A ring of 20 squares around 1/3 of a flux quantum

· · · A · ·
· · B C D ·
· E F G H I
J K L ○ M N
O P Q R S ·
· T · · · ·

A flux f = 1/3 threads the hole ○, and the lettered unit squares are field-free, with Neumann walls. Bound the lowest eigenvalue λ₁ of the continuum magnetic Laplacian.

Bounds, including those on the difference between two levels, are rounded outwards (lower ones down, upper ones up). Gaps and that difference come from the printed bounds.

For an upper bound, let ψ have constant modulus, and let its phase change only across the strips from the hole to the outside: R of length 1; MN of length 2; ACG and JKL of length 3. They add like resistors, to Σ1/length = 13/6, so λ₁ ≤ (2π/3)²/(20×13/6) ≤ 0.102.

From below, split ψ into its means on the squares and a remainder, which costs at least π². That gives 1/λ₁ ≤ 1/a + 1/π², where a is the lowest level of the squares' graph Laplacian, with the phase 2π/3 on QR. Less 0.0313, that matrix has these Gaussian pivots:

square | neighbours | diagonal | pivot
A | C | 0.9687 | 0.969
B | C F | 1.9687 | 1.969
C | A B D G | 3.9687 | 2.428
D | C H | 1.9687 | 1.557
E | F K | 1.9687 | 1.969
F | B E G L | 3.9687 | 2.818
G | C F H | 2.9687 | 1.881
H | D G I M | 3.9687 | 2.387
I | H N | 1.9687 | 1.550
J | K O | 1.9687 | 1.969
K | E J L P | 3.9687 | 2.815
L | F K Q | 2.9687 | 1.863
M | H N S | 2.9687 | 2.403
N | I M | 1.9687 | 0.625
O | J P | 1.9687 | 1.336
P | K O Q T | 3.9687 | 2.325
Q | L P R | 2.9687 | 1.547
R | Q S | 1.9687 | 1.322
S | M R | 1.9687 | 0.381
T | P | 0.9687 | 0.00078

All 20 are positive, so a > 0.0313 and λ₁ ≥ 0.0312. On Crouzeix–Raviart triangles of diameter h:

h | edges | Liu's bound | linear Ritz | gap/Ritz | time
1 | 134 | 0.0346 | 0.0457 | 24% | 10 ms
1/2 | 508 | 0.0374 | 0.0419 | 11% | 30 ms
1/4 | 1976 | 0.0387 | 0.0405 | 4.4% | 50 ms
1/8 | 7792 | 0.03923 | 0.03993 | 1.8% | 0.2 s

Given Liu's bound on a higher level, Lehmann–Goerisch with quartic elements encloses two.

f | graph bound | given | λ₁ | λ₂ | strips' bound
1/12 | 0.00212 | λ₃ ≥ 0.476 | 0.002701 to 0.002702 | 0.2373 to 0.2374 | π²/1560 ≤ 0.00633
1/6 | 0.00842 | λ₃ ≥ 0.485 | 0.01065 to 0.01066 | 0.2204 to 0.2205 | π²/390 ≤ 0.0254
1/4 | 0.0183 | λ₃ ≥ 0.496 | 0.02333 to 0.02334 | 0.1967 to 0.1968 | 3π²/520 ≤ 0.0570
1/3 | 0.0312 | λ₃ ≥ 0.506 | 0.03957 to 0.03958 | 0.1706 to 0.1707 | 2π²/195 ≤ 0.102
5/12 | 0.0443 | λ₃ ≥ 0.513 | 0.05632 to 0.05634 | 0.1471 to 0.1472 | 5π²/312 ≤ 0.159
1/2 | 0.0510 | λ₃ ≥ 0.516 | 0.06493 to 0.06494 | 0.1361 to 0.1362 | 3π²/130 ≤ 0.228

At f = 1/2 they avoid crossing by 0.0711 to 0.0713, and the lower quartic state has these probabilities, in percent and uncertified:

  ·   ·   · 6.8   ·   ·
  ·   · 6.7 6.1 5.1   ·
  · 7.1 6.4 5.3 3.7 3.0
7.7 6.9 5.5   ○ 1.4 2.1
7.6 6.6 4.0 0.9 0.1   ·
  · 7.0   ·   ·   ·   ·